Bounds on the magnetization of the periodic Anderson model on the two-leg ladder at n = 5/4

Spin-½ electrons move on an infinite one-dimensional lattice with sites A and B in each cell. Each site i also has a second orbital, labelled i′. Each cell's bonds, with the far end's cell offset in brackets, are of two types:
  α (legs): A–A(1), B–B(1), with t = 1
  β (rungs): A–B, with t = 1.5
Each site has three bonds.

  H = −Σ_bonds t T_ij + Σ_sites [U₂ d_i′ + ε′ n_i′ − v T_ii′],

with T_ij = Σ_σ (c†_iσ c_jσ + h.c.), n_i = n_i↑ + n_i↓ and d_i = n_i↑ n_i↓. Here U₂ = 4, ε′ = −2 and v = 0.5. There are n = 5/4 electrons per site, or 5/2 per cell. Let m be twice the total Sᶻ per site, and e(m) the lowest energy per site at that m. How large can m be in a ground state, with and without a field term −b m?

Bounds are rounded outwards (lower ones down, upper ones up), and the lines' intercepts down. Percentages come from the printed numbers, and the percentage of saturation is rounded up.

Lower bounds come from Anderson's argument. In a symmetry-averaged state equivalent terms have equal means, so one cell of H − μ Σ (n_i + n_i′) − 2bSᶻ has the same mean as any cluster operator h with the same total coefficient for each type of term. That mean is at least the lowest level of h over all particle numbers, or the sum of these if several clusters share h. All sites are equivalent. The coefficients are optimized on the sites A0 B0 (I) and A0 A1 (II), and then on A0 B0 A1 B1, in 4 s a point. Sites are named by position, so B1 is site B of cell 1. Upper bounds are from matrix-product states of bond dimension up to 56. The gap between the two is given relative to the energy 0.873 that the lowest trial state gains over uncorrelated sites, filled at random so as to minimize just the on-site terms. These have energy −2.192.

At m = 1/4, with sites numbered from 1 as listed, the coefficients on two sites, at μ = −2.04 and b = 0.04, round to
  h on I = −0.43(T_11′ + T_22′)/2 − 1.5 T_12 + 3.41(d_1′ + d_2′)/2 + 1.72(n_1 + n_2)/2.
  h on II = −0.57(T_11′ + T_22′)/2 − 2 T_12 + 4.59(d_1′ + d_2′)/2 + 0.08(n_1′ + n_2′)/2 + 2.36(n_1 + n_2)/2 − 0.16(Sᶻ_1 + Sᶻ_2)/2 − 0.16(Sᶻ_1′ + Sᶻ_2′)/2.
With 0, 1, 2, … electrons the lowest levels are about 0.00, −0.71, −1.408, −1.405, −1.32, 0.30, 2.00, 4.43, 6.85 on I; 0.00, −0.95, −1.808, −1.805, −1.69, 0.57, 2.94, 6.16, 9.47 on II. The proved minima give e ≥ [−1.4084 − 1.8083 − 2.04 × 2.5 + 0.04 × 0.5]/2 ≥ −4.149. A separate certificate, not shown, has less rounded coefficients, and its own minima over all particle numbers give −4.147.

At m = 1, the coefficients on two sites, at μ = −2.72 and b = 0.87, round to
  h on I = −0.43(T_11′ + T_22′)/2 − 1.5 T_12 + 3.43(d_1′ + d_2′)/2 + 0.62(n_1′ + n_2′)/2 + 2.33(n_1 + n_2)/2 − 1.49(Sᶻ_1 + Sᶻ_2)/2 − 1.49(Sᶻ_1′ + Sᶻ_2′)/2.
  h on II = −0.57(T_11′ + T_22′)/2 − 2 T_12 + 4.57(d_1′ + d_2′)/2 + 0.82(n_1′ + n_2′)/2 + 3.11(n_1 + n_2)/2 − 1.99(Sᶻ_1 + Sᶻ_2)/2 − 1.99(Sᶻ_1′ + Sᶻ_2′)/2.
The levels are about 0.00, −0.77, −0.855, −0.857, −0.834, 1.48, 3.81, 6.23, 9.33 on I; 0.00, −1.03, −1.142, −1.143, −1.116, 1.96, 5.07, 8.29, 12.43 on II. The proved minima give e ≥ [−0.8573 − 1.1432 − 2.72 × 2.5 + 0.87 × 2]/2 ≥ −3.531. A separate certificate with less rounded coefficients gives −3.529.

The table's other lower bounds, including all those on 4 sites, come from separate certificates that are not shown. Unless stated otherwise, what follows uses the better lower bound in each row. Full polarization is m = 5/4. Each certificate holds at every m, as a line of slope b below e(m).
m | lower bound, 2 sites | lower bound, 4 sites | upper bound | gap | the better bound's line
0 | −4.147 | −3.379 | −3.059 | 37% | −3.379
1/4 | −4.147 | −3.379 | −3.060 | 37% | −3.379
1/2 | −3.947 | −3.379 | −3.063 | 36% | −3.379
3/4 | −3.747 | −3.379 | −3.065 | 36% | −3.541 + 0.215m
1 | −3.529 | −3.164 | −2.992 | 20% | −4.026 + 0.862m
5/4 | −3.311 | −2.949 | −2.771 | 20% | –
At full polarization any large enough b will do, so no line is listed.

Without a field, no line may lie above a trial energy at the ground state's m. Here the state with m = 3/4 reaches −3.065, so m ≤ (−3.065 + 4.026)/0.862 ≤ 1.12. That is 90% of saturation at most. By convexity and spin reversal e(0) is the minimum, so full polarization costs at least −2.949 + 3.065 = 0.116 and at most −2.771 + 3.379 = 0.608 per site. To beat the state with m = 3/4, saturation needs b ≥ (−2.949 + 3.065)/0.5 ≥ 0.232.

In a field, m minimizes e − bm. A line a + sm and a trial value Φ of e − bm then require a + (s − b)m ≤ Φ.
  At b = 0.2 the state with m = 3/4 reaches −3.215, so m ≤ (−3.215 + 4.026)/(0.862 − 0.2) ≤ 1.23.
  At b = 0.5 the state with m = 1 reaches −3.492, so m ≥ (−3.492 + 3.379)/(0 − 0.5) ≥ 0.22.
  At b = 0.7 the state with m = 1 reaches −3.692, so m ≥ (−3.692 + 3.379)/(0 − 0.7) ≥ 0.44.
  At b = 0.3 the table's lines give no useful limit on m.

Convexity also brackets the field that holds a given m between chords (lower limits under 0.01 are left out):
  m = 1/4: b ≤ (−2.992 + 3.379)/0.75 ≤ 0.52
  m = 1/2: b ≤ (−2.992 + 3.379)/0.5 ≤ 0.78
  m = 3/4: b ≤ (−2.771 + 3.379)/0.5 ≤ 1.22
  m = 1: b ≤ (−2.771 + 3.164)/0.25 ≤ 1.58